Free energy of the Ising ferromagnet on the triangular lattice with second neighbours

The infinite triangular lattice with second neighbours has a site at each integer (x,y). Bonds join sites that differ by (1,0), (0,1), (1,−1), (1,1), (2,−1) or (1,−2). Each site has a spin + or −, and δᵢⱼ is 1 for equal spins and 0 otherwise. The Boltzmann weight has a factor (5/4)^δᵢⱼ for each bond. Up to a shift of the energy's zero, that is H = −ΣJσᵢσⱼ with βJ = 0.112. Z sums these weights on a box of N sites with free boundaries. Bound p = lim (ln Z)/N, which is −βf per site.

Bounds are rounded outwards (lower ones down, upper ones up). Gaps and percentages come from the printed numbers, unless stated otherwise.

Give the states +, − independent probabilities (8/9, 1/9) on every site. By Gibbs–Bogoliubov, p is at least any state's entropy plus its mean log weight, here 0.34883 + (130/27) ln(5/4), so p ≥ 1.4232.

Order the sites by y, then x, and write the weight as a product of one factor W per site, which depends on that site and on a few earlier ones, its shield. Summing over the last site turns its W into a number R(shield), and so on backwards, so each site multiplies Z by between min R and max R. Moving a positive factor from some sites in one W to their translates in another leaves p unchanged, and can make R more even. Site 0 is the origin, and its shield is the first k of 1, 2, … = (−1,0), (2,−1), (1,−1), (0,−1), (−1,−1), (1,−2), (−2,0), (3,−1), (−3,0), (2,−2), (4,−1), (3,−2), (−4,0), (5,−1). Shield states are listed up to reversing all spins.

With nothing moved, only the sites that interact with site 0 matter.
W = (5/4)^(δ₀₁ + δ₀₂ + δ₀₃ + δ₀₄ + δ₀₅ + δ₀₆), so R(++++++) = 3.815 + 1 = 4.815, R(+++++−) = R(++++−+) = R(+++−++) = R(++−+++) = R(+−++++) = R(+−−−−−) = 3.052 + 1.250 = 4.302, R(+++−−−) = R(++−+−−) = R(++−−+−) = R(++−−−+) = R(+−++−−) = R(+−+−+−) = R(+−+−−+) = R(+−−++−) = R(+−−+−+) = R(+−−−++) = 2×1.953 = 3.906, and otherwise R = 4.004.
Hence, rounding outwards, 3.906 ≤ e^p ≤ 4.815, and 1.362 ≤ p ≤ 1.572.

Next, arbitrary moved factors are optimized for each side separately, the lower one by a local search, which tries breaking the symmetry only up to k = 13. The upper bound is then the Markov entropy decomposition, which replaces the entropy per site by that of a site given its shield. Gaps are relative to Δ = p − 1.3626, the gain over uniformly random states, which is 0.0794 at the midpoint of the best bounds.
k | shield states | p ≥ | p ≤ | gap/Δ | time
6 | 32 | 1.429 | 1.489 | 76% | 0.2 s
7 | 64 | 1.431 | 1.473 | 53% | 0.2 s
8 | 128 | 1.431 | 1.471 | 50% | 0.3 s
9 | 256 | 1.432 | 1.466 | 43% | 0.3 s
10 | 512 | 1.433 | 1.456 | 29% | 0.6 s
11 | 1,024 | 1.434 | 1.455 | 26% | 2 s
12 | 2,048 | 1.434 | 1.451 | 21% | 6 s
13 | 4,096 | 1.434 | 1.451 | 21% | 27 s
14 | 8,192 | 1.434 | 1.450 | 20% | 22 s

Adding (2,−2) at k = 10 divides the gap by 1.5. The Bethe approximation, 1.4308, lies 4.0% of Δ below the best lower bound. At k = 10, the upper bound is 1.572 with nothing moved, no better with one-site factors, 1.462 with pairs, no better with triples and 1.456 with four-site factors, as with all factors. Leaving one site that doesn't interact with site 0 out of the k = 10 shield raises the unrounded upper bound by these shares of Δ: (−2,0) 29%, (3,−1) 18%, (−3,0) 10%, (2,−2) 13%.

The local distribution that attains the k = 14 upper bound has, uncertified, ⟨δᵢⱼ⟩ = 0.725, against 0.802 in the product state. With the weight (5/4)^(δᵢⱼ) changed to w^(δᵢⱼ), w = 25/22 gives p ≤ 1.095 and w = 11/8 gives p ≤ 1.937. As p is convex in ln w, with slope 6⟨δᵢⱼ⟩, chords to p ≥ 1.434 prove 0.59 ≤ ⟨δᵢⱼ⟩ ≤ 0.88, averaged over bonds. For the entropy s = p − 6⟨δᵢⱼ⟩ ln(5/4) that means 0.25 ≤ s ≤ 0.67, out of ln 2 = 0.693.